Positive operators on three qubits: is AB + BA ≥ 0?

X, Y, Z are Pauli matrices, and a string is a product of them. Show that A and B are nonnegative, and decide whether AB + BA ≥ 0, as it would be for numbers.
  (a) A = 8 + 2X₃ − 3Z₂X₃ − 4X₂Z₃; B = 3 − X₁Z₃ + 2Z₁Z₃
  (b) A = 6 + 4X₃ − Z₂X₃ − X₂Z₃; B = 7 + 4X₁Z₃ − 4Z₁Z₃
  (c) A = 6 − 2X₃ − 2Z₂X₃ − 3X₂Z₃; B = 6 + 3X₁Z₃ + 4Z₁Z₃
  (d) A = 6 + X₃ + Z₂X₃ + 4X₂Z₃; B = 5 − 4X₁Z₃ + Z₁Z₃

Bounds are rounded outwards (lower ones down, upper ones up).

(a) A sum Σ aP of mutually anticommuting strings squares to Σ a², so it is at least −√(Σ a²). Splitting the terms into such groups,
  2X₃ − 4X₂Z₃ ≥ −√(4 + 16) = −2√5
  −3Z₂X₃ ≥ −3
and A ≥ 5 − 2√5 ≥ 0.52. Likewise
  −X₁Z₃ + 2Z₁Z₃ ≥ −√(1 + 4) = −√5
and B ≥ 3 − √5 ≥ 0.76. If A and B commuted, that would settle it. But AB − BA = 4iX₁Y₃ − 8iZ₁Y₃ − 6iX₁Z₂Y₃ + 12iZ₁Z₂Y₃.

Anticommuting pairs drop out of the symmetric product: AB + BA = 48 + 12X₃ − 18Z₂X₃ + 8X₁X₂ − 16Z₁X₂ − 24X₂Z₃ − 16X₁Z₃ + 32Z₁Z₃. The question is whether M = AB + BA = 48 + 2H is nonnegative, where H = 6X₃ − 9Z₂X₃ + 4X₁X₂ − 8Z₁X₂ − 12X₂Z₃ − 8X₁Z₃ + 16Z₁Z₃.

Take these blocks side by side (unnormalized, with Z = 1 on ↑):
  4|↑⟩ − |↓⟩ on site 1, with ⟨X₁⟩ = −8/17, ⟨Z₁⟩ = 15/17
  |↑↑⟩ + 2|↑↓⟩ + 2|↓↑⟩ − 4|↓↓⟩ on sites 2 and 3, with ⟨X₂⟩ = ⟨X₃⟩ = −12/25, ⟨Z₃⟩ = −3/5, ⟨X₂Z₃⟩ = ⟨Z₂X₃⟩ = 4/5
A term's mean is the product of its parts' means in the blocks. This gives ⟨H⟩ = 6·(−12/25) − 9·(4/5) + 4·(−8/17)·(−12/25) − 8·(15/17)·(−12/25) − 12·(4/5) − 8·(−8/17)·(−3/5) + 16·(15/17)·(−3/5) = −444/17 ≤ −26.1176. Then ⟨M⟩ = 48 + 2·(−444/17) = −72/17 ≤ −4.2352, so the inequality is false. M's least eigenvalue (uncertified) is about −4.351.

(b) Grouping the terms,
  4X₃ − X₂Z₃ ≥ −√(16 + 1) = −√17
  −Z₂X₃ ≥ −1
and A ≥ 5 − √17 ≥ 0.87. Likewise
  4X₁Z₃ − 4Z₁Z₃ ≥ −√(16 + 16) = −4√2
and B ≥ 7 − 4√2 ≥ 1.34. But AB − BA = −32iX₁Y₃ + 32iZ₁Y₃ + 8iX₁Z₂Y₃ − 8iZ₁Z₂Y₃.

Now AB + BA = 84 + 56X₃ − 14Z₂X₃ − 8X₁X₂ + 8Z₁X₂ − 14X₂Z₃ + 48X₁Z₃ − 48Z₁Z₃. The question is whether M = AB + BA = 84 + 2H is nonnegative, where H = 28X₃ − 7Z₂X₃ − 4X₁X₂ + 4Z₁X₂ − 7X₂Z₃ + 24X₁Z₃ − 24Z₁Z₃.

Take the state:
  6|↑↓↑⟩ − 2|↑↓↓⟩ − 3|↓↓↑⟩ + 2|↓↓↓⟩ on sites 1, 2 and 3, with ⟨X₃⟩ = −36/53, ⟨X₁X₂⟩ = ⟨Z₁X₂⟩ = ⟨X₂Z₃⟩ = 0, ⟨X₁Z₃⟩ = −28/53, ⟨Z₁Z₃⟩ = 27/53, ⟨Z₂X₃⟩ = 36/53
This gives ⟨H⟩ = 28·(−36/53) − 7·(36/53) + 24·(−28/53) − 24·(27/53) = −2580/53 ≤ −48.6792. Then ⟨M⟩ = 84 + 2·(−2580/53) = −708/53 ≤ −13.3584, so the inequality is false. M's least eigenvalue is about −14.106.

(c) Grouping the terms,
  −2X₃ − 3X₂Z₃ ≥ −√(4 + 9) = −√13
  −2Z₂X₃ ≥ −2
and A ≥ 4 − √13 ≥ 0.39. Likewise
  3X₁Z₃ + 4Z₁Z₃ ≥ −√(9 + 16) = −5
and B ≥ 1. But AB − BA = 12iX₁Y₃ + 16iZ₁Y₃ + 12iX₁Z₂Y₃ + 16iZ₁Z₂Y₃.

Now AB + BA = 72 − 24X₃ − 24Z₂X₃ − 18X₁X₂ − 24Z₁X₂ − 36X₂Z₃ + 36X₁Z₃ + 48Z₁Z₃. The question is whether M = AB + BA = 72 + 6H is nonnegative, where H = −4X₃ − 4Z₂X₃ − 3X₁X₂ − 4Z₁X₂ − 6X₂Z₃ + 6X₁Z₃ + 8Z₁Z₃.

Take the state:
  2|↑↑↑⟩ + 4|↑↑↓⟩ + |↑↓↑⟩ − |↑↓↓⟩ + |↓↑↓⟩ on sites 1, 2 and 3, with ⟨X₃⟩ = 14/23, ⟨X₁X₂⟩ = −2/23, ⟨X₁Z₃⟩ = −8/23, ⟨Z₁X₂⟩ = −4/23, ⟨Z₁Z₃⟩ = −11/23, ⟨X₂Z₃⟩ = 12/23, ⟨Z₂X₃⟩ = 18/23
This gives ⟨H⟩ = −4·(14/23) − 4·(18/23) − 3·(−2/23) − 4·(−4/23) − 6·(12/23) + 6·(−8/23) + 8·(−11/23) = −314/23 ≤ −13.6521. Then ⟨M⟩ = 72 + 6·(−314/23) = −228/23 ≤ −9.9130, so the inequality is false. M's least eigenvalue is about −10.256.

(d) Grouping the terms,
  X₃ + 4X₂Z₃ ≥ −√(1 + 16) = −√17
  Z₂X₃ ≥ −1
and A ≥ 5 − √17 ≥ 0.87. Likewise
  −4X₁Z₃ + Z₁Z₃ ≥ −√(16 + 1) = −√17
and B ≥ 5 − √17 ≥ 0.87. But AB − BA = 8iX₁Y₃ − 2iZ₁Y₃ + 8iX₁Z₂Y₃ − 2iZ₁Z₂Y₃.

Now AB + BA = 60 + 10X₃ + 10Z₂X₃ − 32X₁X₂ + 8Z₁X₂ + 40X₂Z₃ − 48X₁Z₃ + 12Z₁Z₃. The question is whether M = AB + BA = 60 + 2H is nonnegative, where H = 5X₃ + 5Z₂X₃ − 16X₁X₂ + 4Z₁X₂ + 20X₂Z₃ − 24X₁Z₃ + 6Z₁Z₃.

Take the state:
  3|↑↑↑⟩ − 2|↑↑↓⟩ − 2|↑↓↑⟩ − |↑↓↓⟩ + 3|↓↑↑⟩ − 2|↓↓↑⟩ on sites 1, 2 and 3, with ⟨X₃⟩ = −8/31, ⟨X₁X₂⟩ = −24/31, ⟨X₁Z₃⟩ = 26/31, ⟨Z₁X₂⟩ = 4/31, ⟨Z₁Z₃⟩ = −5/31, ⟨X₂Z₃⟩ = −28/31, ⟨Z₂X₃⟩ = −16/31
This gives ⟨H⟩ = 5·(−8/31) + 5·(−16/31) − 16·(−24/31) + 4·(4/31) + 20·(−28/31) − 24·(26/31) + 6·(−5/31) = −934/31 ≤ −30.1290. Then ⟨M⟩ = 60 + 2·(−934/31) = −8/31 ≤ −0.2580, so the inequality is false. M's least eigenvalue is about −0.462.